Three charges, L = 1 with even parity: bounding the mean inverse distance of particle 1 from particle 3 from both sides by a moment bootstrap

Particles 1 and 2 move with masses 1 and 10 and charges −1 and −1, around a fixed particle 3 of charge 4. The distances of 1 and 2 from 3 are a and b, and from each other u. Throughout, ∇² stands for Σ∇ᵢ²/mᵢ and ∇f·∇g for Σ∇ᵢf·∇ᵢg/mᵢ, summed over the moving particles. E is the lowest level with orbital angular momentum 1 and even parity. In units with ħ = 1, in which the Coulomb energy of unit charges at unit distance is 1,
  H = −∇²/2 + V, with V = −4/a − 4/b + 1/u.
Take it as known from a trial state that E ≤ −21.129. The trial state's other means are not bounds, however. The task is to bound the mean inverse distance of particle 1 from particle 3 in the exact state, without a basis set.

The configurations are |a − b| ≤ u ≤ a + b. The cosines of the triangle's angles at 1, 2 and 3 are c₁ = (a² + u² − b²)/(2au), c₂ = (b² + u² − a²)/(2bu) and c = (a² + b² − u²)/(2ab). The Cartesian coordinates x₁, y₁, x₂, y₂ are measured from 3. The lowest state with angular momentum 0 about the z axis is unique and has no nodes beyond those that its symmetry forces, so it is χ times a function of a, b and u, where χ = x₁y₂ − y₁x₂. As ∇²χ = 0, ∇²(χf) = χΔf, where Δf = ∇²f + 2∇χ·∇f/χ. Then
  |∇a|² = 1, |∇b|² = 1/10, |∇u|² = 11/10, ∇a·∇b = 0, ∇a·∇u = c₁, ∇b·∇u = c₂/10, Δa = 4/a, Δb = 2/(5b), Δu = 22/(5u).
The quantity to bound is the mean of O = 1/a. In the trial state, which comes from a large variational calculation, this mean is about 0.75 (computed).

Let ψ be the lowest state, ⟨X⟩ the mean of X with weight |ψ|², and g = ∇ ln(ψ/χ). For any function f, ⟨f(H − E)⟩ = 0, which after integrating by parts reads
  ⟨f|g|²/2 + f(V − E) − Δf/4⟩ = 0.
For any vector field Y, integrating by parts gives
  ⟨Y·g + div Y/2⟩ = 0,
where div includes the weight |χ|², so that div(h∇v) = ∇h·∇v + hΔv. Here Y and ∇f must stay bounded near the charges, have no jumps, and grow at most like a power, so that no boundary term is left. The bootstrap keeps a few of these identities, forgets that they come from a wave function, and allows any probability distribution of the configuration and of g that satisfies them. The bound is the most extreme mean of any allowed distribution. An identity that this distribution already satisfies can't improve it alone. One that it violates may not either, if other distributions tie with it. To prove a bound, add the identities with multipliers, so that f and Y become sums, and κ multiplies the virial theorem, ⟨|g|²/2 − V′/2⟩ = 0, where V′ is the derivative of V with respect to a dilation, which multiplies each term by its degree in length. Completing the square in g gives
  ⟨f(V − E) − κV′/2 − Δf/4 + div Y/2 − |Y|²/(2(f + κ))⟩ ≤ 0, provided that f ≥ 0 and f + κ ≥ 0.
As f ≥ 0, this stays true with E raised to −21.129. Call the function in these brackets U. Then if O + U ≥ C everywhere, ⟨O⟩ ≥ C, and if O − U ≤ C everywhere, ⟨O⟩ ≤ C. “Proved” means that this was verified rigorously for all configurations by Bernstein subdivision. Proved bounds are rounded outwards. Limits are for ε → 0⁺, and a vanishing probability can still add to a mean that is large there. The distributions are rounded, so they meet even the kept identities only to within about 3% of their terms.

Each round scans a list of 28 simple identities (26 for the upper bound) for single additions, taking each f with its matching Y. It also looks for groups, by adding all the identities up to some degree and, if they gain, dropping the least useful in turn. It sets aside additions that gain too little, are numerically doubtful, or would bring more than 8 new identities or 18 in all. Of the rest it keeps the one with the largest estimate of ln(old gap/new gap)/(n + 1), even if another has a better bound. Here n is the number of identities added, and the gap is to the trial state's mean of O. Any other additions shown are picked afterwards, and only if their bounds are worse and don't nearly tie. The tests on the distributions also come afterwards, and play no part in the choice.

First the lower bound. Start with (1), (2) and (3):
  (1) f = 1: ⟨|g|²⟩/2 − 4⟨1/a⟩ − 4⟨1/b⟩ + ⟨1/u⟩ − E = 0.
  (2) Y = ∇a: ⟨∇a·g⟩ + 2⟨1/a⟩ = 0.
  (3) Y = ∇b: ⟨∇b·g⟩ + ⟨1/b⟩/5 = 0.
With f = 0.4 and Y = 0.3∇a + 8∇b, ⟨O⟩ ≥ 0.33 is proved.

Round 1. Some of the candidate identities:
  (4) The virial theorem, from ⟨[H, G]⟩ = 0 for the generator G of dilations: ⟨|g|²⟩/2 − 2⟨1/a⟩ − 2⟨1/b⟩ + ⟨1/u⟩/2 = 0.
  (5) f = u: ⟨u|g|²⟩/2 − 11⟨1/u⟩/10 + 1 − 4⟨u/a⟩ − 4⟨u/b⟩ − E⟨u⟩ = 0.
  (6) Y = u∇a: ⟨u∇a·g⟩ + 2⟨u/a⟩ + ⟨c₁⟩/2 = 0.
  (7) Y = u∇b: ⟨u∇b·g⟩ + ⟨u/b⟩/5 + ⟨c₂⟩/20 = 0.
  (8) f = b: ⟨b|g|²⟩/2 − ⟨1/b⟩/10 − 4 − 4⟨b/a⟩ + ⟨b/u⟩ − E⟨b⟩ = 0.
  (9) f = a: ⟨a|g|²⟩/2 − ⟨1/a⟩ − 4 − 4⟨a/b⟩ + ⟨a/u⟩ − E⟨a⟩ = 0.
  (10) Y = a∇a: ⟨a∇a·g⟩ + 5/2 = 0.
  (11) Y = a∇b: ⟨a∇b·g⟩ + ⟨a/b⟩/5 = 0.
  (12) Y = ∇u: ⟨∇u·g⟩ + 11⟨1/u⟩/5 = 0.
Adding identities to those kept so far would give (computed):
  (4): no gain (meaning under about 1% of what is left to gain)
  (5), (6), (7), (8), (9), (10) and (11): ⟨O⟩ ≥ 0.73
  (12): no gain
Keep (5), (6), (7), (8), (9), (10) and (11). Leaving one of them out would give, for example (computed):
  (5), (6), (7), (8), (9) and (10) alone: ⟨O⟩ ≥ 0.51
  (5), (6), (7), (8), (9) and (11) alone: ⟨O⟩ ≥ 0.65
With f = 0.0748 + 0.788a + 0.007b + 0.0666u and Y = (0.088 + 0.97a + 0.295u)∇a + (1.5 + 16a + 1.1u)∇b, ⟨O⟩ ≥ 0.728 is proved.
The allowed distribution with the smallest ⟨O⟩ is about this one (computed), which no wave function has:
  probability 0.528 at a = 1.36, b = 0.098, u = 1.458 (in line on opposite sides of 3), with g = −1.5∇a − 20∇b
  probability 0.42 at a = 2.3, b = 0.1, u = 2.2 (in line on the same side of 3), with g = −1.5∇a − 20∇b
  probability 0.052 at a = 0.32, b = 0.75, u = 0.43 (in line on the same side of 3), with g = −1.5∇a − 19.7∇b
  probability 0.34ε² at a = ε + ε², b = ε², u = ε (both at 3, in line on the same side of 3), with g = −1.2∇a − 20.1∇b
  probability 0.053ε² at a = ε, b = ε + ε², u = ε² (both at 3, in line on the same side of 3), with g = −1.2∇a − 20.1∇b

Round 2. Some of the candidate identities, tested on this distribution with E = −21.129:
  (13) Y = b∇a: ⟨b∇a·g⟩ + 2⟨b/a⟩ = 0.
    Here the left side is −0.199 + 0.356 ≈ 0.157.
  (14) Y = a∇u: ⟨a∇u·g⟩ + 11⟨a/u⟩/5 + ⟨c₁⟩/2 = 0.
    Here the left side is −2.04 + 2.13 + 0.45 ≈ 0.54.
  (12) as above.
    Here the left side is −1.66 + 1.60 ≈ −0.06.
  (15) Y = b∇b: ⟨b∇b·g⟩ + 1/4 = 0.
    Here the left side is −0.264 + 0.250 ≈ −0.014.
  (4) as above.
    Here the left side is 21.1 − 1.5 − 20.0 + 0.4 ≈ 0.0.
Adding identities to those kept so far would give (computed):
  (13) and (14): ⟨O⟩ ≥ 0.7391
  (12): no gain
  (15): ⟨O⟩ ≥ 0.7322
  (14): ⟨O⟩ ≥ 0.7314
  (13): ⟨O⟩ ≥ 0.7329
  (4): no gain
Keep (13) and (14). With f = 0.1091 + 0.7873a + 0.007b + 0.0957u and Y = (0.124 + 0.96a + 0.06b + 0.3505u)∇a + (2.2 + 16a + 1.66u)∇b + 0.007a∇u, ⟨O⟩ ≥ 0.7383 is proved.

Round 3. Some of the candidate identities:
  (16) Y = u∇u: ⟨u∇u·g⟩ + 11/4 = 0.
  (17) f = a²: ⟨a²|g|²⟩/2 − 5/2 − 4⟨a²/b⟩ + ⟨a²/u⟩ − 4⟨a⟩ − E⟨a²⟩ = 0.
  (18) Y = a²∇a: ⟨a²∇a·g⟩ + 3⟨a⟩ = 0.
  (19) Y = a²∇b: ⟨a²∇b·g⟩ + ⟨a²/b⟩/5 = 0.
Adding identities to those kept so far would give (computed):
  (4): no gain
  (16): no gain
  (12): ⟨O⟩ ≥ 0.7402
  (17), (18) and (19): ⟨O⟩ ≥ 0.7451
Keep (17), (18) and (19). Leaving one of them out would give, for example (computed):
  (17) and (19) alone: ⟨O⟩ ≥ 0.7415
With f = 0.0997 + 0.5617a + 0.0024b + 0.0898u + 0.115a² and Y = (−0.012 + 0.79a + 0.063b + 0.29u + 0.1723a²)∇a + (2 + 11.5a + 1.53u + 2.3a²)∇b + 0.006a∇u, ⟨O⟩ ≥ 0.7447 is proved.
One more round was tried, but did not end in a better proved bound.

Now the upper bound. Start with (1), (2) and (3).
With f = 0.4 and Y = 1.3∇a + 8∇b, ⟨O⟩ ≤ 1.67 is proved.
The allowed distribution with the largest ⟨O⟩ is about this one (computed), which no wave function has:
  probability 1 at a = 1/ε + 0.5, b = 0.5, u = 1/ε (particle 1 far away, in line on the same side of 3), with g = −3.3∇a − 20∇b
  probability 8ε at a = 0.5 + ε, b = ε, u = 0.5 (particle 2 at 3, in line on the same side of 3), with g = −3.3∇a − 20∇b
  probability 1.7ε at a = ε, b = 0.5 + ε, u = 0.5 (particle 1 at 3, in line on the same side of 3), with g = −3.3∇a − 20∇b

Round 1. Some of the candidate identities, tested on this distribution with E = −21.129:
  (4) as above.
    Here the left side is 25.4 − 3.4 − 20.0 + 0 ≈ 2.0.
  (12) as above.
    Here the left side is −1.30 + 0 ≈ −1.30.
  (8) as above.
    Here the left side is 12.7 − 1.0 − 4.0 − 3.4 + 0 + 10.6 ≈ 14.9.
  (13) as above.
    Here the left side is −1.65 + 1.70 ≈ 0.05.
  (9) as above.
    Here the left side tends to +∞.
  (11) as above.
    Here the left side tends to −∞.
Adding identities to those kept so far would give (computed):
  (4): ⟨O⟩ ≤ 1.58
  (12): no gain
  (8), (9), (11) and (13): ⟨O⟩ ≤ 1.17
Keep (8), (9), (11) and (13). With f = 0.699 + 0.12a + 0.02b and Y = (1.96 + 0.04b)∇a + (14 + 2.4a)∇b, ⟨O⟩ ≤ 1.18 is proved.
One more round was tried, but did not end in a better proved bound.

Together, 0.7447 ≤ ⟨O⟩ ≤ 1.18.